Where are the electrons of Cs³⁺?

The caesium ion Cs³⁺ has 52 electrons and a fixed nucleus, with H = Σᵢ(−½∇ᵢ² − 55/rᵢ) + W (continuum, nonrelativistic, atomic units), where W sums 1/rᵢⱼ over 1326 pairs. Let n count the electrons within R of the nucleus. Bound ⟨n⟩ in an exact ground state, of energy E, for R = 0.038, 0.14, 0.45, 1.3 and 2.5 bohr.

Bounds are rounded outwards (lower ones down, upper ones up). The gap and percentages come from the printed numbers.

The Hartree–Fock determinant [Kr] 4d¹⁰ 5s² 5p⁴ ³P gives E ≤ −7551. So for any number t, a lower bound L on H + tn gives, in the ground state, t⟨n⟩ ≥ L − E ≥ L + 7551. Smearing the 52 electrons to Gaussians of width s lowers their repulsion, and their difference from a screening charge (charges q shaped like exp(−r²/a²)) has a positive Coulomb energy. Dropping that square gives Onsager's inequality W ≥ Σᵢu(rᵢ) − D, with u(r) = maxₛ[Σq erf(r/√(a² + s²))/r − 1/(√(2π)s)] and D = ΣΣqq′/√(π(a² + a′²)). That leaves independent electrons, whose lowest levels we add up. At t = 0, (q, a) = (2.1, 0.029), (7.4, 0.092), (18.5, 0.25), (22.8, 0.82) gives D ≤ 2884.80 (the unrounded sum of self-energies near 60.7, 237, 546, 253 and cross terms near 182, 174, 65.8, 580, 231, 555). At a few radii, with one term for each Gaussian and the smeared electron's self-energy last, adding the terms as rounded:

r | best s | u(r) | screened charge 55 − ru
0.03 | 0.023 | 52 + 85 + 83 + 31 − 17 = 234 | 48.0
0.1 | 0.044 | 20.8 + 61.8 + 78.2 + 31.2 − 9.1 = 182.9 | 36.7
0.3 | 0.10 | 7.0 + 24.6 + 54.6 + 29.8 − 4.0 = 112.0 | 21.4
1 | 0.33 | 2.10 + 7.40 + 18.49 + 20.30 − 1.21 = 47.08 | 7.9
3 | 1.3 | 0.70 + 2.46 + 6.16 + 7.56 − 0.31 = 16.57 | 5.3

Lower bounds on the filled levels of −½∇² − 55/r + u are 1s² −1276.64, 2s² −199.25, 2p⁶ −189.04, 3s² −43.55, 3p⁶ −39.00, 3d¹⁰ −30.28, 4s² −9.76, 4p⁶ −8.05, 4d¹⁰ −5.01, 5s² −2.55, 5p⁴ −2.09, so E ≥ −4841.30 − 2884.80 ≥ −7727. That gap, 176 or 2.3% of the upper bound's size, gets divided by t, so t can't be small, while a large t distorts the atom.

The term tn is a barrier of radius R for t > 0, which bounds the count from below, and a well for t < 0, which bounds it from above. The screening is refitted each time. The table has the best t tried from a round series, and, if that gives information, a smaller and a larger one.

R | t | L | count
0.038 | 300 | −7144 | ≥ 1.3
0.038 | 700 | −6458 | ≥ 1.5
0.038 | 1500 | −5495 | ≥ 1.3
0.038 | −300 | −8374 | ≤ 2.8
0.038 | −700 | −9365 | ≤ 2.6
0.038 | −1500 | −12038 | ≤ 3.0
0.14 | 70 | −7042 | ≥ 7.2
0.14 | 150 | −6360 | ≥ 7.9
0.14 | 300 | −5505 | ≥ 6.8
0.14 | −50 | −8269 | ≤ 14.4
0.14 | −100 | −8869 | ≤ 13.2
0.14 | −200 | −10279 | ≤ 13.7
0.45 | 20 | −7173 | ≥ 18.9
0.45 | 50 | −6447 | ≥ 22.0
0.45 | 100 | −5757 | ≥ 17.9
0.45 | −15 | −8165 | ≤ 41.0
0.45 | −30 | −8650 | ≤ 36.7
0.45 | −70 | −10294 | ≤ 39.2
1.3 | 10 | −7299 | ≥ 25.2
1.3 | 20 | −6960 | ≥ 29.5
1.3 | 50 | −6114 | ≥ 28.7
1.3 | −500 | −33693 | ≤ 52.3 (no information)
2.5 | 10 | −7268 | ≥ 28.3
2.5 | 20 | −6901 | ≥ 32.5
2.5 | 50 | −6042 | ≥ 30.1
2.5 | −500 | −33724 | ≤ 52.4 (no information)

For the barrier of height 50 and radius 0.45, (q, a) = (2.3, 0.031), (8.3, 0.1), (12, 0.36), (28.7, 0.9) gives D ≤ 2240.79 and, per electron, the lower bounds 1s² −1260.52, 2s² −178.14, 2p⁶ −169.01, 3s² −20.35, 3p⁶ −16.47, 3d¹⁰ −9.44, 4s² −7.15, 4p⁶ −5.33, 4d¹⁰ −2.17, 4f⁶ −2.12, so H + tn ≥ −4206.00 − 2240.79 ≥ −6447. Hence ⟨n⟩ ≥ (−6447 + 7551)/50 ≥ 22.0. Keeping the screening of t = 0 would give only 18.1.

For the well of depth 30 and radius 0.45, (q, a) = (1.9, 0.028), (6.9, 0.087), (22.6, 0.25), (20.3, 0.62) gives D ≤ 3466.13 and, per electron, the lower bounds 1s² −1288.92, 2s² −211.79, 2p⁶ −201.39, 3s² −57.58, 3p⁶ −53.00, 3d¹⁰ −44.11, 4s² −7.15, 4p⁶ −5.61, 4f¹⁴ −3.20, 4d² −3.17, so H + tn ≥ −5183.12 − 3466.13 ≥ −8650. Hence ⟨n⟩ ≤ (−8650 + 7551)/(−30) ≤ 36.7. Keeping the screening of t = 0 would give only 39.8.

Taking the best rows, and that the count lies between 0 and 52:

R | subshells with ⟨r⟩ < R | determinant's count | certified count | enclosed charge 55 − ⟨n⟩
0.038 | 1s | 2.0 | 1.5 to 2.6 | 52.4 to 53.5
0.14 | 1s 2s 2p | 10.2 | 7.9 to 13.2 | 41.8 to 47.1
0.45 | 1s 2s 2p 3s 3p 3d | 28.1 | 22.0 to 36.7 | 18.3 to 33.0
1.3 | 1s 2s 2p 3s 3p 3d 4s 4p 4d | 45.8 | 29.5 to 52.0 | 3.0 to 25.5
2.5 | 1s 2s 2p 3s 3p 3d 4s 4p 4d 5s 5p | 51.1 | 32.5 to 52.0 | 3.0 to 22.5

The intervals span 55%, 52%, 52%, 49% and 38% of the determinant's counts. On average at most 19.5 electrons lie beyond 2.5 bohr.